Magnetization steps of spins 5/2 on a Möbius ladder with 3 rungs

All 6 sites have spin s = 5/2. H = Σ J Sᵢ·Sⱼ over 9 bonds:
J = 1 on 1–2, 1–4, 1–6, 2–3, 2–5, 3–4, 3–6, 4–5, 5–6
Bound the lowest energy E(S) of each total spin. With M the total Sᶻ, which M are provably the ground state's in H − hM?

Bounds on E(S) are rounded outwards (lower ones down, upper ones up). Gaps, steps and percentages come from the printed numbers.

The polarized state has E(15) = 9×6.25 = 56.25. A magnon Σ uᵢS⁻ᵢ lowers this by ε if εuᵢ = Σⱼ J sⱼ(uᵢ − uⱼ). Here Σⱼ J sⱼ is 7.5 on every site, which leads to ε(ε − 15/2)⁴(ε − 15) = 0. The largest ε is 15. With each spin split into 2s spins 1/2, magnons are bosons whose hard cores and SᶻSᶻ repulsion (J > 0) only raise the energy, so E(15 − k) ≥ 56.25 − 15k, and ε is the saturation field. A mode with this ε has u = 1 on {1,3,5} and −1 on {2,4,6}.

For S = 3, split H − 3M into solvable pieces, whose minima add up to a lower bound. S(A) sums the spins on the sites A, and a ⊗ b → c gives the sizes of two spins and of their sum. M′ is a piece's own M:
  S(1,3,5)·S(2,4,6) − 3M′ is least at 15/2 ⊗ 15/2 → 2: −60.75 − 3×2 = −66.75
The pieces' fields total 3 on every site. The sum is −66.75, so at M = S, E(S) ≥ −66.75 + 3S.

A moment bound minimizes ⟨H⟩ requiring only ⟨O†O⟩ ≥ 0 for spin polynomials O of a given degree (at degree 3, scalars and vectors on connected sites), and that S² acts as S(S+1) in the moments used. From degree 2 it also uses two facts about a sector's lowest state: ⟨[H, Sᵢ·Sⱼ×Sₖ]⟩ = 0, and ⟨[O, [H, O]]⟩ ≥ 0 for O = Σ c Sᵢ·Sⱼ. At S = 3 the sizes are 2 (<0.1 s), 10 (<0.1 s) and 30 (<0.1 s) moments. Certified bounds on E(S), with the pieces retuned for each S:
S | multiplets | magnons ≥ | pieces ≥ | degree 1 ≥ | degree 2 ≥ | degree 3 ≥ | trial ≤
14 | 5 | 41.250 | 41.250 | 26.249 | 41.249 | 41.249 | 41.250
13 | 15 | 26.250 | 27.250 | 12.249 | 27.249 | 27.249 | 27.251
12 | 35 | 11.250 | 14.250 | −0.751 | 14.249 | 14.249 | 14.251
11 | 70 | −3.750 | 2.250 | −12.751 | 2.249 | 2.249 | 2.251
10 | 126 | −18.750 | −8.750 | −23.751 | −8.751 | −8.751 | −8.749
9 | 204 | −33.750 | −18.750 | −33.751 | −18.751 | −18.751 | −18.749
8 | 300 | −48.750 | −27.750 | −42.751 | −27.751 | −27.751 | −27.749
7 | 405 | −63.750 | −35.750 | −50.751 | −35.751 | −35.751 | −35.749
6 | 505 | −78.750 | −42.750 | −57.751 | −42.751 | −42.751 | −42.749
5 | 581 | −93.750 | −48.750 | −63.751 | −48.751 | −48.751 | −48.749
4 | 609 | −108.750 | −53.750 | −68.751 | −53.751 | −53.751 | −53.749
3 | 575 | −123.750 | −57.750 | −72.751 | −57.751 | −57.751 | −57.749
2 | 475 | −138.750 | −60.750 | −75.751 | −60.751 | −60.751 | −60.749
1 | 315 | −153.750 | −62.750 | −77.751 | −62.751 | −62.751 | −62.749
0 | 111 | −168.750 | −63.750 | −78.751 | −63.751 | −63.751 | −63.749

Relative to the spectrum's width, about 56.25 + 63.749 = 119.999, the worst gaps to the trial energies are 88% for magnons (at S = 0), mere rounding for pieces, 13% for degree 1 (at S = 0), mere rounding for degree 2 and mere rounding for degree 3.

M = S is lowest wherever its trial energy − hS is below the lower bound − hS′ of every other spin S′. That proves these steps below saturation:
  M = 0 between h = 0 and −62.75 + 63.749 = 0.999
  M = 1 between h = −62.749 + 63.75 = 1.001 and −60.75 + 62.749 = 1.999
  M = 2 between h = −60.749 + 62.75 = 2.001 and −57.75 + 60.749 = 2.999
  M = 3 between h = −57.749 + 60.75 = 3.001 and −53.75 + 57.749 = 3.999
  M = 4 between h = −53.749 + 57.75 = 4.001 and −48.75 + 53.749 = 4.999
  M = 5 between h = −48.749 + 53.75 = 5.001 and −42.75 + 48.749 = 5.999
  M = 6 between h = −42.749 + 48.75 = 6.001 and −35.75 + 42.749 = 6.999
  M = 7 between h = −35.749 + 42.75 = 7.001 and −27.75 + 35.749 = 7.999
  M = 8 between h = −27.749 + 35.75 = 8.001 and −18.75 + 27.749 = 8.999
  M = 9 between h = −18.749 + 27.75 = 9.001 and −8.75 + 18.749 = 9.999
  M = 10 between h = −8.749 + 18.75 = 10.001 and 2.25 + 8.749 = 10.999
  M = 11 between h = 2.251 + 8.75 = 11.001 and 14.25 − 2.251 = 11.999
  M = 12 between h = 14.251 − 2.25 = 12.001 and 27.25 − 14.251 = 12.999
  M = 13 between h = 27.251 − 14.25 = 13.001 and 41.25 − 27.251 = 13.999
  M = 14 between h = 41.25 − 27.25 = 14 and 56.25 − 41.25 = 15
The widest of these, at 14/15 of the full M, spans 6.7% of the saturation field. The graph is bipartite, so Lieb–Mattis gives S = 0 at h = 0 without any numerics.